Quantum bond vibrations in a C₁₃H₁₁⁺ skeleton with one five-membered ring and one seven-membered ring

In a Su–Schrieffer–Heeger model without Coulomb terms, 12 π electrons in all, each of spin ½, move on 13 carbon atoms, bonded along 1–2–3–4–5–6–7–3, 5–12–13, 6–8–9–10–11–12. The one-electron matrix h has −t on each of the 14 bonds, and each t is the coordinate of its own untruncated oscillator, with the potential (t − 1)²/κ and the quantum ω. In units of an unstrained bond's hopping, κ = 0.6 and ω = 0.1. Enclose the ground energy E, counted from the free oscillators' zero-point energy.

Bounds are rounded outwards (lower ones down, upper ones up), and both terms of a bond's energy are rounded so as to lower it. The tables' gaps come from the printed numbers.

At t = 1, det(x + h) = (x + 1)(x¹² − x¹¹ − 13x¹⁰ + 13x⁹ + 59x⁸ − 61x⁷ − 108x⁶ + 118x⁵ + 64x⁴ − 78x³ − 4x² + 14x − 2). The occupied Hückel levels are −2.400, −1.830, −1.512, −1.323, −0.672, −0.506, which give −16.486. A Lewis structure that doubles 2–3, 4–5, 6–7, 8–9, 10–11, 12–13, at t = 1.6, gives E ≤ −6·2.6 = −15.6.

At any geometry the electrons' energy is at least −tr|X| − μ, with X = h − μ, and tr|X| ≤ tr(A + XA⁻¹X)/2 for every matrix A > 0. That is quadratic in the t's, so H lies above a set of softened harmonic oscillators. For μ = 0 and a diagonal A, each atom adds −A/2. A bond gains −ct², with c the mean of 1/A on its two atoms, and its ground energy is −c/(1 − κc) + (ω/2)(√(1 − κc) − 1).
A = 2.1, as in McClelland's bound, gives E ≥ −13·1.05 − 14(0.6667 + 0.0078) = −23.093. Better, take A = 1.5 on the two atoms with one bond, 2 on the seven atoms with two bonds and 2.4 on the four atoms with three bonds:
one bond of type 1–2: c = 7/12, 1 − κc = 13/20, energy −0.8975 − 0.0097
one bond of type 1–3: c = 13/24, 1 − κc = 27/40, energy −0.8025 − 0.009
three bonds of type 2–2: c = 1/2, 1 − κc = 7/10, energy −0.7143 − 0.0082
seven bonds of type 2–3: c = 11/24, 1 − κc = 29/40, energy −0.6322 − 0.0075
two bonds of type 3–3: c = 5/12, 1 − κc = 3/4, energy −0.5556 − 0.0067
So E ≥ −(2·1.5 + 7·2 + 4·2.4)/2 − 1·0.9072 − 1·0.8115 − 3·0.7225 − 7·0.6397 − 2·0.5623 = −22.7887.

From above, relaxing the bonds to t = 1 + κp, with p the bond order, moves the levels to −3.18, −2.48, −2.08, −1.82, −0.99, −0.78, at an elastic cost of 3.111. From the unrounded levels, that determinant gives E ≤ −19.557, and mixing in states with one phonon and one electron–hole pair gives E ≤ −19.605 (20 ms). The unrounded levels' HOMO–LUMO gap goes from 0.329 to 0.572. The tables give upper minus lower bound relative to the upper bound's gain over Hückel, here 3.119. The choice A = |X|, with μ at the Fermi level, makes the inequality exact at one geometry. At the relaxed one its diagonal is 1.42, 1.89, 2.05, 1.66, 2.00, 2.05, 1.63, 1.78, 1.77, 1.85, 1.70, 2.19, 1.18. The first two rows are worked above, and the last bound is a separate certificate with a full matrix A.
A | E ≥ | gap
a number | −23.093 | 112%
by number of bonds | −22.7887 | 102%
|X| with every t ≈ 1.35 | no bound: the oscillators are unstable | undefined
|X| at the relaxed geometry | no bound: the oscillators are unstable | undefined
optimized (10 ms) | −19.820 | 6.9%

The optimized A leaves frequencies of 0.40, 0.42, 0.45, 0.54, 0.60, 0.61, 0.65, 0.72, 0.73, 0.76, 0.81, 0.82, 0.84, 0.85 times ω. Against the determinant it loses 0.263, 8.4% of that in the potential's minimum and 91.6% in zero-point energy, while the phonon admixture gains 0.048. Uncertified:
bonds | Hückel p | relaxed t | mean t in the lower bound
1–2 | 0.87 | 1.54 | 1.53
2–3 | 0.45 | 1.24 | 1.24
3–4 | 0.51 | 1.27 | 1.29
3–7 | 0.62 | 1.41 | 1.38
4–5 | 0.71 | 1.47 | 1.42
5–6 | 0.35 | 1.18 | 1.20
5–12 | 0.46 | 1.25 | 1.25
6–7 | 0.59 | 1.33 | 1.33
6–8 | 0.62 | 1.40 | 1.38
8–9 | 0.60 | 1.34 | 1.36
9–10 | 0.64 | 1.39 | 1.37
10–11 | 0.64 | 1.39 | 1.40
11–12 | 0.54 | 1.31 | 1.30
12–13 | 0.64 | 1.42 | 1.42

one change | range of relaxed t | E ≥, relaxed A | E ≥, optimized A | E ≤ | gap
ω = 0.03 | as above | unstable | −19.643 | −19.573 | 2.3%
ω = 0.3 | as above | unstable | −20.255 | −19.683 | 18%
ω = 0.5 | as above | unstable | −20.637 | −19.747 | 27%
ω = 1 | as above | unstable | −21.477 | −19.871 | 47%
κ = 0.1 | 1.03 to 1.09 | −17.047 | −17.046 | −17.003 | 8.3%
κ = 0.2 | 1.07 to 1.18 | −17.607 | −17.602 | −17.521 | 7.8%
κ = 0.3 | 1.10 to 1.27 | −18.167 | −18.157 | −18.040 | 7.5%
κ = 1.2 | 1.32 to 2.12 | unstable | −23.195 | −22.786 | 6.5%
κ = 1.5 | 1.39 to 2.42 | unstable | −24.929 | −24.409 | 6.6%